What does it cost to align the spins of Ti¹⁸⁺?

Ti¹⁸⁺ (beryllium-like titanium) has 4 electrons and a fixed nucleus, with H = Σᵢ(−½∇ᵢ² − 22/rᵢ) + W (continuum, nonrelativistic, atomic units), where W sums 1/rᵢⱼ over 6 pairs. Bound the lowest energy E(S) at total spin S = 0, 1 and 2, and compare it with the ground state's, E₀.

Bounds, including those on the percentage cost of full polarization, are rounded outwards (lower ones down, upper ones up). Gaps and percentages come from the printed numbers.

The Hartree–Fock determinant 1s² 2s² ¹S gives E₀ ≤ −571.2. A multiplet of spin S or more has a component with 2 + S electrons up and 2 − S down, which fill levels separately. Without W, shell n holds n² of each at −242/n²:

S | up, by shell | down, by shell | Σ 1/(2n²) | E(S) ≥
0 | 1 + 1 | 1 + 1 | 5/4 | −605.0
1 | 1 + 2 | 1 | 5/4 | −605.0
2 | 1 + 3 | 0 | 7/8 | −423.5

This already excludes S = 2 for the ground state. Smearing the 4 electrons to Gaussians of width s lowers their repulsion, and their difference from a screening charge (charges q shaped like exp(−r²/a²)) has a positive Coulomb energy. Dropping that square gives Onsager's inequality W ≥ Σᵢu(rᵢ) − D, with u(r) = maxₛ[Σq erf(r/√(a² + s²))/r − 1/(√(2π)s)] and D = ΣΣqq′/√(π(a² + a′²)). That leaves independent electrons, whose lowest levels we add up. In −½∇² − 22/r + u with no condition on the spin, (q, a) = (1.82, 0.079), (2.12, 0.28) gives D ≤ 38.10 and, per electron, the lower bounds 1s² −222.59, 2s² −49.94, so E₀ ≥ −545.06 − 38.10 ≥ −583.2.

Refitting the screening for each S, and taking a determinant of that spin, brackets each excitation energy:

S | determinant | E(S) ≤ | E(S) ≥ | E(S) − E₀
0 | 1s² 2s² | −571.2 | −583.2 | 0 to 12.0
1 | 1s² 2s 2p | −570.2 | −581.9 | 0 to 13.0
2 | 1s 2s 2p² | −400.6 | −406.2 | 165.0 to 182.6

Here are the certificates for two of these rows. For S = 1, (q, a) = (1.86, 0.08), (2.07, 0.26) and D ≤ 39.80 (the unrounded sum of self-energies near 17.3, 6.57 and a cross term near 16.0). For S = 2, (q, a) = (1.46, 0.12), (2.5, 0.29) and D ≤ 28.81 (the unrounded sum of self-energies near 7.09, 8.60 and a cross term near 13.1). Lower bounds on the filled levels:

subshell | S = 1 | S = 2
1s | 1↑ 1↓ −221.97 | 1↑ −227.16
2s | 1↑ −49.72 | 1↑ −50.74
2p | 1↑ −48.36 | 2↑ −49.73

So E(1) ≥ −542.02 − 39.80 ≥ −581.9 and E(2) ≥ −377.36 − 28.81 ≥ −406.2. As −406.2 > −571.2, every ground state of Ti¹⁸⁺ has S ≤ 1. S = 1 is not excluded: its determinant is 1.0 above the best one, but its gap is 11.7. Between neighbouring rows the bounds prove E(1) < E(2).

Each gap, split by evaluating the steps in the determinant, against its exchange energy X (uncertified):

S | gap | smearing loss | dropped square | the rest | X | gap/X
0 | 12.0 | 6.9 | 4.9 | 0.2 | 17.4 | 0.69
1 | 11.7 | 6.6 | 4.9 | 0.2 | 18.2 | 0.64
2 | 5.6 | 2.5 | 3.0 | 0.1 | 14.8 | 0.38

From S = 0 to 2 the antiparallel pairs, which no Fermi hole keeps apart, go from 4 to 0, and the smearing loss from 40% to 17% of X. Full polarization costs between 28.8% and 31.4% of the total binding energy.